Testing seven moments of three qubits

X, Y, Z are Pauli matrices. Does any state have these means?
  (a) ⟨X₁⟩ = −0.4, ⟨X₂X₃⟩ = 0.1, ⟨Y₁Y₂⟩ = −0.9, ⟨Y₂Y₃⟩ = −0.3, ⟨Z₂Z₃⟩ = −0.4, ⟨Z₁X₂Z₃⟩ = −0.7, ⟨Z₁Z₂X₃⟩ = 0.5
  (b) ⟨X₁⟩ = 0.1, ⟨X₂X₃⟩ = 0.1, ⟨Y₁Y₂⟩ = 0.5, ⟨Y₂Y₃⟩ = −0.6, ⟨Z₂Z₃⟩ = 0.7, ⟨Z₁X₂Z₃⟩ = 0.1, ⟨Z₁Z₂X₃⟩ = 0.6
  (c) ⟨X₁⟩ = 0.6, ⟨X₂X₃⟩ = −0.7, ⟨Y₁Y₂⟩ = 0.2, ⟨Y₂Y₃⟩ = −0.3, ⟨Z₂Z₃⟩ = −0.2, ⟨Z₁X₂Z₃⟩ = −0.7, ⟨Z₁Z₂X₃⟩ = 0.5
  (d) ⟨X₁⟩ = −0.4, ⟨X₂X₃⟩ = 0.4, ⟨Y₁Y₂⟩ = 0.9, ⟨Y₂Y₃⟩ = −0.2, ⟨Z₂Z₃⟩ = 0.3, ⟨Z₁X₂Z₃⟩ = −0.8, ⟨Z₁Z₂X₃⟩ = 0

(a) For A = x₁·Z₂ + x₂·Z₁X₃ + x₃·iY₁X₃ + x₄·iY₂X₃ + x₅·iX₂Y₃ with real x, every state has ⟨A†A⟩ = xᵀMx ≥ 0. Here Mᵢⱼ is the real part of ⟨Oᵢ†Oⱼ⟩, for the operators O in A:
  M₁₁ = 1; M₁₂ = ⟨Z₁Z₂X₃⟩; M₁₃ = 0; M₁₄ = ⟨X₂X₃⟩; M₁₅ = −⟨Y₂Y₃⟩
  M₂₂ = 1; M₂₃ = ⟨X₁⟩; M₂₄ = 0; M₂₅ = −⟨Z₁X₂Z₃⟩
  M₃₃ = 1; M₃₄ = ⟨Y₁Y₂⟩; M₃₅ = 0
  M₄₄ = 1; M₄₅ = ⟨Z₂Z₃⟩
  M₅₅ = 1
With the given numbers, M = [[1, 0.5, 0, 0.1, 0.3], [0.5, 1, −0.4, 0, 0.7], [0, −0.4, 1, −0.9, 0], [0.1, 0, −0.9, 1, −0.4], [0.3, 0.7, 0, −0.4, 1]]. No principal 2 × 2 minor is negative. Completing squares,
  10xᵀMx = (1/10)(−4x₂ + 10x₃ − 9x₄)² + (1/10)(10x₁ + 5x₂ + x₄ + 3x₅)² + (1/180)(−41x₂ + 18x₄ − 43x₅)² − (1/37980)(773x₂ + 211x₅)² + (2594/211)x₂².

The squared forms are independent, so a negative coefficient makes xᵀMx negative for some x, and no state has these means. For example, A = Z₂ − Z₁X₃ − 2iY₁X₃ − 2iY₂X₃ demands 10 − 2⟨Z₁Z₂X₃⟩ − 4⟨X₂X₃⟩ + 4⟨X₁⟩ + 8⟨Y₁Y₂⟩ ≥ 0, but 10 − 2·0.5 − 4·0.1 + 4·(−0.4) + 8·(−0.9) = −0.2.

(b) With the given numbers, M = [[1, 0.6, 0, 0.1, 0.6], [0.6, 1, 0.1, 0, −0.1], [0, 0.1, 1, 0.5, 0], [0.1, 0, 0.5, 1, 0.7], [0.6, −0.1, 0, 0.7, 1]]. Completing squares,
  10xᵀMx = (1/10)(x₂ + 10x₃ + 5x₄)² + (1/10)(10x₁ + 6x₂ + x₄ + 6x₅)² + (1/160)(−23x₂ + 32x₄ + 32x₅)² + (1/4)(7x₂ + 2x₄)² − (1481/160)x₂².

No state has these means: A = 2Z₂ − Z₁X₃ − iY₁X₃ + 2iY₂X₃ − 2iX₂Y₃ demands 14 − 4⟨Z₁Z₂X₃⟩ + 8⟨X₂X₃⟩ + 8⟨Y₂Y₃⟩ + 2⟨X₁⟩ − 4⟨Z₁X₂Z₃⟩ − 4⟨Y₁Y₂⟩ − 8⟨Z₂Z₃⟩ ≥ 0, but 14 − 4·0.6 + 8·0.1 + 8·(−0.6) + 2·0.1 − 4·0.1 − 4·0.5 − 8·0.7 = −0.2.

(c) With the given numbers, M = [[1, 0.5, 0, −0.7, 0.3], [0.5, 1, 0.6, 0, 0.7], [0, 0.6, 1, 0.2, 0], [−0.7, 0, 0.2, 1, −0.2], [0.3, 0.7, 0, −0.2, 1]]. Completing squares,
  10xᵀMx = (2/5)(3x₂ + 5x₃ + x₄)² + (1/10)(10x₁ + 5x₂ − 7x₄ + 3x₅)² + (1/390)(39x₂ + 23x₄ + 55x₅)² + (1/51090)(−613x₄ + 262x₅)² − (1051/262)x₄².

No state has these means: A = 3Z₂ − 4Z₁X₃ + 2iY₁X₃ + 2iY₂X₃ + 3iX₂Y₃ demands 42 − 24⟨Z₁Z₂X₃⟩ + 12⟨X₂X₃⟩ − 18⟨Y₂Y₃⟩ − 16⟨X₁⟩ + 24⟨Z₁X₂Z₃⟩ + 8⟨Y₁Y₂⟩ + 12⟨Z₂Z₃⟩ ≥ 0, but 42 − 24·0.5 + 12·(−0.7) − 18·(−0.3) − 16·0.6 + 24·(−0.7) + 8·0.2 + 12·(−0.2) = −0.2.

(d) With the given numbers, M = [[1, 0, 0, 0.4, 0.2], [0, 1, −0.4, 0, 0.8], [0, −0.4, 1, 0.9, 0], [0.4, 0, 0.9, 1, 0.3], [0.2, 0.8, 0, 0.3, 1]]. Completing squares,
  10xᵀMx = (2/5)(5x₁ + 2x₄ + x₅)² + (2/5)(5x₂ − 2x₃ + 4x₅)² + (1/80)(16x₃ + 11x₄ + 16x₅)² + (2/65)(13x₃ + 17x₄)² − (417/208)x₄².

No state has these means: A = Z₂ + Z₁X₃ + 2iY₁X₃ − 2iY₂X₃ demands 10 + 2⟨Z₁Z₂X₃⟩ − 4⟨X₂X₃⟩ + 4⟨X₁⟩ − 8⟨Y₁Y₂⟩ ≥ 0, but 10 − 4·0.4 + 4·(−0.4) − 8·0.9 = −0.4.